Replacing the long-range repulsion in an acyclic C₁₂H₁₄ hydrocarbon by a short-range lower bound

The molecule is C₁₂H₁₄, with the SMILES C=CC=CC(C=CC=C)=CC=C. Its 12 carbons, numbered in that order, have one π orbital each, and the 11 bonds are 1–2–…–9, 10–11–12 and 5–10. The Hamiltonian is H = −Σ tᵢⱼhᵢⱼ + U Σ nᵢ↑nᵢ↓ + Σ Vᵢⱼ(nᵢ − 1)(nⱼ − 1), where hᵢⱼ = Σσ (c†ᵢσ cⱼσ + h.c.) hops along a bond. The hopping tᵢⱼ is 2.2 eV on 2–3, 4–5, 5–6, 7–8 and 10–11, and 2.6 eV on the other bonds, with U = 8 eV. The geometry is idealized as flat, with bonds of 1.4 Å and 120° angles; 1–2–3–4, 2–3–4–5, 3–4–5–6, 10–5–6–7, 4–5–10–11, 5–6–7–8, 6–7–8–9 and 5–10–11–12 are trans. The last sum has each pair of atoms once. At r Å apart, Vᵢⱼ is the screened form U/(2√(1 + 0.6117r²)) rounded to 0.01 eV, which at the shortest distances gives 2.70 eV at 1.40 Å, 1.87 eV at 2.42 Å and 1.66 eV at 2.80 Å.

E₀ is the lowest energy of this finite Pariser–Parr–Pople model with 12 π electrons. How much of the repulsion can a short-range model keep, while staying below it as an operator?

Bounds are rounded outwards (lower ones down, upper ones up), and the uniform repulsion W is rounded down. Errors come from the printed numbers.

Up to one-body terms the repulsion is ½Σᵢⱼ Vᵢⱼnᵢnⱼ, with Vᵢᵢ = U. Some of its rows are:
atom 1: 8.00, 2.70, 1.87, 1.31, 1.02, 0.82, 0.78, 0.65, 0.60, 0.98, 0.78, 0.72
atom 2: 2.70, 8.00, 2.70, 1.87, 1.31, 1.02, 0.98, 0.78, 0.72, 1.16, 0.89, 0.78
atom 3: 1.87, 2.70, 8.00, 2.70, 1.87, 1.31, 1.16, 0.89, 0.78, 1.66, 1.16, 0.98
atom 4: 1.31, 1.87, 2.70, 8.00, 2.70, 1.87, 1.66, 1.16, 0.98, 1.87, 1.31, 1.02
atom 5: 1.02, 1.31, 1.87, 2.70, 8.00, 2.70, 1.87, 1.31, 1.02, 2.70, 1.87, 1.31
atom 6: 0.82, 1.02, 1.31, 1.87, 2.70, 8.00, 2.70, 1.87, 1.31, 1.87, 1.66, 1.16

Put xᵢ = nᵢ − 1, so that Σxᵢ = 0; all eigenvalues below are on such neutral vectors. If V − W is positive semidefinite on them, dropping ½x·(V − W)x can only lower the energy. This is Onsager's argument, and it leaves the repulsion W and a one-body potential. The simpler model's ground state, tried in the full H, also gives an upper bound. A uniform on-site W can be as large as V's least eigenvalue, 4.653 eV, whose charge pattern is (0.03, −0.10, 0.25, −0.38, 0.61, −0.38, 0.24, −0.09, 0.03, −0.38, 0.23, −0.06). With W = 4.65 eV, the dropped term's mean in H's numerical ground state is spread over V's eigenvectors as follows.

eigenvalue v | ⟨x²⟩ along it | ½(v − 4.65)⟨x²⟩
4.653 | 0.5764 | 0.001
4.916 | 0.5310 | 0.071
4.935 | 0.5009 | 0.071
5.030 | 0.4682 | 0.089
5.270 | 0.4895 | 0.152
5.499 | 0.4789 | 0.203
6.041 | 0.2510 | 0.175
6.538 | 0.1607 | 0.152
8.256 | 0.1328 | 0.239
10.029 | 0.0562 | 0.151
10.866 | 0.0330 | 0.103

A small semidefinite program then chooses, for each of three ranges, a W that is positive semidefinite on neutral vectors and makes that mean nearly least, and V − W ⪰ 0 is checked exactly after rounding. The table has each entry where some W isn't 0.

atom or pair | V | W on-site | W up to one bond | W up to two bonds
1 | 8.00 | 5.82 | 6.05 | 6.89
2 | 8.00 | 4.36 | 5.78 | 6.67
3 | 8.00 | 4.63 | 5.13 | 5.99
4 | 8.00 | 5.02 | 5.23 | 5.59
5 | 8.00 | 3.82 | 5.55 | 5.42
6 | 8.00 | 5.16 | 4.94 | 5.47
7 | 8.00 | 4.62 | 5.04 | 6.01
8 | 8.00 | 4.43 | 6.12 | 6.85
9 | 8.00 | 5.82 | 6.32 | 7.01
10 | 8.00 | 5.41 | 5.38 | 6.19
11 | 8.00 | 3.74 | 5.39 | 6.36
12 | 8.00 | 6.20 | 6.41 | 7.03
1–2 | 2.70 | 0 | 0.76 | 1.55
2–3 | 2.70 | 0 | 0.38 | 1.19
3–4 | 2.70 | 0 | 0.13 | 0.62
4–5 | 2.70 | 0 | 0.49 | 0.51
5–6 | 2.70 | 0 | 0.39 | 0.47
5–10 | 2.70 | 0 | 0.45 | 0.62
6–7 | 2.70 | 0 | −0.02 | 0.59
7–8 | 2.70 | 0 | 0.43 | 1.27
8–9 | 2.70 | 0 | 1.05 | 1.68
10–11 | 2.70 | 0 | 0.24 | 1.15
11–12 | 2.70 | 0 | 0.73 | 1.52
1–3 | 1.87 | 0 | 0 | 0.56
2–4 | 1.87 | 0 | 0 | 0.29
3–5 | 1.87 | 0 | 0 | 0.04
4–6 | 1.87 | 0 | 0 | 0.03
4–10 | 1.87 | 0 | 0 | 0.04
5–7 | 1.87 | 0 | 0 | 0.10
5–11 | 1.87 | 0 | 0 | 0.06
6–8 | 1.87 | 0 | 0 | 0.30
6–10 | 1.87 | 0 | 0 | 0.14
7–9 | 1.87 | 0 | 0 | 0.63
10–12 | 1.87 | 0 | 0 | 0.71

Each interacting model's energy is certified by Barta's inequality in Lieb's cone of spin-reflection-positive states, in about 11 s. The best determinant found, which breaks spin symmetry with |n↑ − n↓| up to 0.54, gives −19.928 eV, which is 2.774 eV above the last row's upper bound. Errors are measured from that bound, as shares of this correlation energy.

W | largest eigenvalue of V − W | dropped term's mean in H's state | Σ⟨nᵢ↑nᵢ↓⟩ in the simpler model | E₀ ≥ | E₀ ≤ | lower bound's error
none (Hartree) | 10.87 | 9.959 | 3.00 | −35.851 | −19.417 | 474%
uniform on-site | 6.22 | 1.407 | 2.01 | −24.218 | −22.578 | 55%
on-site | 5.99 | 0.992 | 1.95 | −23.774 | −22.610 | 39%
up to one bond | 4.47 | 0.520 | 1.91 | −23.249 | −22.673 | 20%
up to two bonds | 2.20 | 0.282 | 1.87 | −22.992 | −22.694 | 10%
all of V | 0.00 | 0.000 | 1.84 | −22.703 | −22.702 | –

Cutting V off in the fluctuations x, while keeping the one-body potential, isn't safe. Taking U alone or U and the bonds' Vᵢⱼ as W leaves least eigenvalues of −3.35 and −3.66 eV in V − W, and gives energies of about −18.546 and −22.600 eV, both above E₀.